H₂⁺ in a hard spheroid

Let r₁ and r₂ be the distances from z = −1 and z = 1 on the axis. An electron is kept to r₁ + r₂ < 6, with ψ = 0 on the boundary and H = −½∇² − 1/r₁ − 1/r₂, in atomic units. Enclose E, the lowest level with L_z = 1, in the 3D continuum.

Bounds are rounded outwards (lower ones down, upper ones up), as are the least and greatest ratios before they are added. Gaps come from the printed numbers.

Removing the wall and merging the charges gives E ≥ −1/2.

With ξ, η = (r₁ ± r₂)/2 and ψ = (x + iy) f(ξ)g(η), 2r₁r₂(H − ε)ψ/ψ = α(ξ) + β(η), where
  αf = (1 − ξ²)f″ − 4ξf′ − (2εξ² + 4ξ)f,
  βg = (η² − 1)g″ + 4ηg′ + 2εη²g.
For positive f and g that vanish at the wall, min α + min β ≥ 0 proves E ≥ ε, and max α + max β ≤ 0 proves E ≤ ε, since (H − ε)ψ/ψ then has one sign (Barta). Put ξ = 1 + 2t in f and η = 1 − 2t in g, with derivatives in t from now on. When a quotient's numerator and denominator are expanded in t^j(1 − t)^(n − j), it is a weighted mean of the ratios of their coefficients.

At ε = 0.04:
  αf = −(t + t²)f″ − (2 + 4t)f′ − (4.08 + 8.32t + 0.32t²)f, and a finite α needs f″(1) = −3f′(1),
  f = (1 − t)(43 − 47t + 19t² − 3t³) = 43 − 90t + 66t² − 22t³ + 3t⁴,
  α = (4.56 − 22t + 47.76t² − 46.8t³ + 18.88t⁴ + 0.96t⁵)/(43 − 47t + 19t² − 3t³),
  with ratios 4.56/43 ≈ 0.10605, 0.8/168 ≈ 0.00476, 5.36/261 ≈ 0.02054, 10.08/202 ≈ 0.04990, 3.36/78 ≈ 0.04308, 3.36/12 ≈ 0.28000.
  βg = −(t − t²)g″ − (2 − 4t)g′ + (0.08 − 0.32t + 0.32t²)g,
  g = 24 + t − t²,
  β = (−0.08 + 2.4t − 2.72t² + 0.64t³ − 0.32t⁴)/(24 + t − t²),
  with ratios −0.08/24 ≈ −0.00333, 2.08/97 ≈ 0.02144, 4/146 ≈ 0.02740, 2.08/97 ≈ 0.02144, −0.08/24 ≈ −0.00333.
Since 0.0047 − 0.0034 > 0, E ≥ 0.04.

At ε = 0.06:
  αf = −(t + t²)f″ − (2 + 4t)f′ − (4.12 + 8.48t + 0.48t²)f,
  f = (1 − t)(84 − 86t + 25t² + 5t³ − 5t⁴ + t⁵) = 84 − 170t + 111t² − 20t³ − 10t⁴ + 6t⁵ − t⁶,
  α = (−6.08 − 4t + 69.96t² − 147.32t³ + 110.2t⁴ − 18.12t⁵ − 6.08t⁶ − 0.48t⁷)/(84 − 86t + 25t² + 5t³ − 5t⁴ + t⁵),
  with ratios −6.08/84 ≈ −0.0724, −46.56/502 ≈ −0.0927, −81.72/1273 ≈ −0.0642, −70.32/1780 ≈ −0.0395, −72.28/1485 ≈ −0.0487, −59.52/740 ≈ −0.0804, −17.76/204 ≈ −0.0871, −1.92/24 ≈ −0.0800.
  βg = −(t − t²)g″ − (2 − 4t)g′ + (0.12 − 0.48t + 0.48t²)g,
  g = 17 + t − t²,
  β = (0.04 + 1.96t − 2.44t² + 0.96t³ − 0.48t⁴)/(17 + t − t²),
  with ratios 0.04/17 ≈ 0.0024, 2.12/69 ≈ 0.0307, 3.68/104 ≈ 0.0354, 2.12/69 ≈ 0.0307, 0.04/17 ≈ 0.0024.
Since −0.039 + 0.036 < 0, E ≤ 0.06.

Polynomials fitted to flatten α and β do better, and are checked exactly. Numerical solutions guide the fits and each ε. The ranges are taken at ε ≈ E, and gaps are relative to the rise 0.552 above the free level for charge 2. Degree 2 gave no enclosure.
degree | range of α | range of β | lower | upper | relative gap | seconds
3 | 0.64 | 2.8e-4 | −0.09 | 0.12 | 0.38 | 0.2
4 | 0.071 | 2.5e-7 | 0.048 | 0.068 | 0.036 | 0.2
6 | 0.0060 | 1.2e-10 | 0.0513 | 0.0525 | 0.0022 | 0.1
8 | 2.3e-4 | 3.6e-14 | 0.051869 | 0.051912 | 7.8e-5 | 0.2
11 | 1.6e-6 | 4.0e-16 | 0.05188973 | 0.05189004 | 5.6e-7 | 0.2
15 | 2.1e-9 | 3.0e-16 | 0.05188988657 | 0.05188988697 | 7.2e-10 | 0.2
α and β approach the separation constants −0.02071 and 0.02071 (uncertified).

Scaling the wall and both foci together:
focus's z | lower | upper
0.7 | 0.84675 | 0.84676
0.9 | 0.21453 | 0.21454
1 | 0.05188 | 0.05189
1.4 | −0.22702 | −0.22701